Quenched free energy of a disordered gas of trimers on a chain

Rods cover three consecutive sites of an infinite chain without overlapping. A step adds a site, with weight u if a rod starts there or v if it is empty. Steps are independently of type A with (u, v) = (1, 1) or B with (u, v) = (4, 6), equally likely. Bound γ = lim ⟨ln Z⟩/N = −βf per step.

Bounds are rounded outwards (lower ones down, upper ones up), and the gaps between them come from the printed numbers.

The state is how many further sites are already covered, 0, 1 or 2. From the old state (row) to the new (column), the transfer matrices are A = [1 0 1; 1 0 0; 0 1 0] and B = [6 0 4; 1 0 0; 0 1 0].

By Jensen, averaging Z itself bounds γ from above: (1/2)A + (1/2)B = [7 0 5; 2 0 0; 0 2 0]/2 has the characteristic polynomial 2λ³ − 7λ² − 5 and top eigenvalue 3.6842, so γ ≤ 1.3041. Multiplying each type's matrix by some c > 0 only adds ⟨ln c⟩ to γ, but can improve this annealed bound (Morita). Annealing shifts the types' frequencies to 0.178 and 0.822, and c = (4, 1) counters that. It gives [10 0 8; 5 0 0; 0 5 0]/2, with eigenvalue 5.75487, and subtracting (1/2) ln 4 leaves γ ≤ 1.0569. Such weights on runs of 2, 3 and 4 steps give 1.055542, 1.055484 and 1.0554610. From below, ln Z is convex in the entries' logarithms, so each entry may be replaced by its geometric mean: [2.44949 0 2; 1 0 0; 0 1 0] has eigenvalue 2.7198, and γ ≥ 1.0005.

End the product of matrices with the column e = (2, 1, 1), which doesn't change γ. A step M after the k steps W multiplies Z by a weighted mean of the ratios of WMe's components to We's, whatever came earlier. So the mean logarithms of the least and greatest ratio bound γ.
k = 0: Ae = (3, 2, 1): 1 to 2; Be = (16, 2, 1): 1 to 8. So ln 1 ≤ γ ≤ (1/2) ln 2 + (1/2) ln 8, or 0.000 ≤ γ ≤ 1.387.
k = 1: AAe = (4, 3, 2): 4/3 to 2; ABe = (17, 16, 2): 2 to 8; BAe = (22, 3, 2): 11/8 to 2; BBe = (100, 16, 2): 2 to 8. So (1/4) ln(4/3) + (1/2) ln 2 + (1/4) ln(11/8) ≤ γ ≤ (1/2) ln 2 + (1/2) ln 8, or 0.498 ≤ γ ≤ 1.387.
k = 2: AAAe = (6, 4, 3): 4/3 to 3/2; AABe = (19, 17, 16): 19/4 to 8; ABAe = (24, 22, 3): 11/8 to 3/2; ABBe = (102, 100, 16): 6 to 8; BAAe = (32, 4, 3): 4/3 to 3/2; BABe = (110, 17, 16): 5 to 8; BBAe = (140, 22, 3): 11/8 to 3/2; BBBe = (608, 100, 16): 152/25 to 8. So 0.997 ≤ γ ≤ 1.243.
k = 3: AAAAe = (9, 6, 4): 4/3 to 3/2; AAABe = (35, 19, 17): 19/4 to 35/6; AABAe = (27, 24, 22): 11/8 to 27/19; AABBe = (118, 102, 100): 6 to 25/4; ABAAe = (35, 32, 4): 4/3 to 35/24; ABABe = (126, 110, 17): 5 to 17/3; ABBAe = (143, 140, 22): 11/8 to 143/102; ABBBe = (624, 608, 100): 152/25 to 25/4; BAAAe = (48, 6, 4): 4/3 to 3/2; BAABe = (178, 19, 17): 19/4 to 17/3; BABAe = (156, 24, 22): 11/8 to 78/55; BABBe = (676, 102, 100): 6 to 25/4; BBAAe = (204, 32, 4): 4/3 to 51/35; BBABe = (724, 110, 17): 5 to 17/3; BBBAe = (852, 140, 22): 11/8 to 213/152; BBBBe = (3712, 608, 100): 152/25 to 25/4. So 0.997 ≤ γ ≤ 1.078.

Gaps are relative to the plain annealed bound's excess over the last row's midpoint, 0.249.
k | sequences | γ ≥ | γ ≤ | gap | time
3 | 16 | 0.997 | 1.078 | 33% | <0.01 s
4 | 32 | 1.024 | 1.063 | 16% | <0.01 s
5 | 64 | 1.0535 | 1.0627 | 3.7% | <0.01 s
6 | 128 | 1.0536 | 1.0589 | 2.1% | <0.01 s
7 | 256 | 1.0542 | 1.0558 | 0.64% | <0.01 s
8 | 512 | 1.05516 | 1.05579 | 0.25% | <0.01 s
10 | 2,048 | 1.055409 | 1.055474 | 0.026% | <0.01 s
12 | 8,192 | 1.0554534 | 1.0554620 | 0.0035% | 0.03 s
14 | 32,768 | 1.0554543 | 1.0554557 | 0.00056% | 0.2 s
16 | 131,072 | 1.05545534 | 1.05545554 | 8.0×10⁻⁵% | 0.6 s

The periodic chain AB = [6 1 4; 6 0 4; 1 0 0] grows at 1.0021 per step, below γ. Long pure stretches, with eigenvalues 1.4656 and 6.1072, give 1.0959, above γ.